Barta's bound for the XXZ model on a polyhedron of 28 triangles and 2 quadrilaterals

For 18 spins 1/2, H = Σ (−SᵢˣSⱼˣ − SᵢʸSⱼʸ + SᵢᶻSⱼᶻ) over 46 bonds: the path 1–2–…–18, 1–4, 1–5, 2–5, 2–6, 2–7, 3–7, 4–7, 4–8, 5–8, 5–11, 6–9, 6–10, 6–11, 7–9, 8–11, 8–12, 9–12, 9–13, 10–13, 10–15, 10–17, 11–17, 12–17, 12–18, 13–15, 13–18, 14–18, 15–17, 16–18. Bound the lowest energy E with total Sᶻ = 0, and the step from E to the lowest energy with Sᶻ = 1.

Bounds are rounded outwards (lower ones down, upper ones up) unless marked “about”. Errors and the step's range come from the printed bounds.

Every exchange element is −1/2, though the graph has odd loops, so E ≥ min Hψ/ψ for any ψ > 0 on the 48,620 configurations with 9 spins down. If a counts antiparallel bonds, ψ = 1 has Hψ/ψ = 11.5 − a. As a is at most 32 and averages 46×2×9×9/(18×17) = 414/17, −20.5 ≤ E ≤ −12.852.

Take ψ = tᵃ with t = 1.16. Exchanging an antiparallel bond's spins adds −½t^(the change in a) to the diagonal energy. The worst configuration at 12 of the 23 values of a:
a | configurations | down spins of the worst | Hψ/ψ
32 | 68 | {2,4,7,10…14,16} | −4.5 − ½(2 + 4t⁻¹ + 16t⁻² + 6t⁻³ + 4t⁻⁴) ≥ −16.196
30 | 968 | {2,4,7,8,10,11,13,14,16} | −3.5 − ½(t² + 10 + 4t⁻¹ + 9t⁻² + 4t⁻³ + 2t⁻⁴) ≥ −16.075
28 | 3392 | {1,3,6,8,9,10,11,14,16} | −2.5 − ½(6t² + 2t + 7 + 3t⁻¹ + 8t⁻² + 2t⁻³) ≥ −16.104
26 | 6344 | {2,3,5,8,9,12,13,15,16} | −1.5 − ½(6t² + 8t + 8 + 4t⁻¹) ≥ −15.901
24 | 6344 | {1,2,7,8,9,12,13,15,16} | −0.5 − ½(4t⁴ + 4t² + 12t + 4) ≥ −15.773
22 | 4100 | {1,4,6,7,9,10,13,15,16} | 0.5 − ½(2t⁶ + 4t⁴ + 2t³ + 4t² + 8t + 2) ≥ −15.450
20 | 2216 | {1,2,6,7,9,10,13,15,16} | 1.5 − ½(4t⁶ + 4t⁴ + 4t³ + 4t² + 4t) ≥ −15.128
18 | 736 | {1,2,6,7,9,10,13,14,15} | 2.5 − ½(6t⁶ + 2t⁵ + 4t⁴ + 2t³ + 2t² + 2t) ≥ −14.598
16 | 104 | {2,3,6,7,9,10,13,14,15} | 3.5 − ½(8t⁶ + 4t⁵ + 4t⁴) ≥ −14.068
14 | 88 | {2…8,11,14} | 4.5 − ½(4t⁶ + 4t⁴ + 2t³ + 4t²) ≥ −8.247
12 | 16 | {1…7,9,10} | 5.5 − ½(2t⁶ + 4t⁴ + 2t³ + 2t² + 2) ≥ −4.465
8 | 4 | {1…9} | 7.5 − ½(4t⁶ + 4t⁴) ≥ −0.995
The other values of a give at least −15.930, so E ≥ −16.196. Raising t worsens the row a = 28, and lowering it a = 32. Numerically, those values of a hold 18% and 1.9% of the true state's weight.

For comparison, H is half the sum of the stars of 3, 5 and 6 bonds around every site, with the minima −(3 + 2)/4, −(5 + 2)/4 and −(6 + 2)/4, so E ≥ ½(−4×1.25 − 4×1.75 − 10×2) = −16.

The eigenvector certifies −14.66307 ≤ E ≤ −14.66306. Barta's and Rayleigh's bounds, each optimized, with parameters counted after symmetry and errors relative to that upper end:
  tᵃ (1 parameter, 0.2 s): −16.104 (9.8%) and −14.470 (1.3%)
  a factor per bond (8 parameters, 0.3 s): −15.648 (6.7%) and −14.528 (0.92%)
  + pairs at distance 2 (23 parameters, 0.6 s): −15.189 (3.6%) and −14.6573 (0.039%)
  + all pairs (30 parameters, 0.5 s): −15.135 (3.2%) and −14.6579 (0.035%)
Rayleigh's best t is about 1.229, and at its unrounded value Barta's bound is about −20.5.

With 8 spins down, such functions give [−14.911, −14.3747]. So by them alone the step lies between −14.911 + 14.6579 = −0.2531 and −14.3747 + 15.135 = 0.7603, which doesn't even show its sign. That sector's eigenvector certifies [−14.38233, −14.38232], and the two eigenvectors narrow the difference to [0.28073, 0.28075].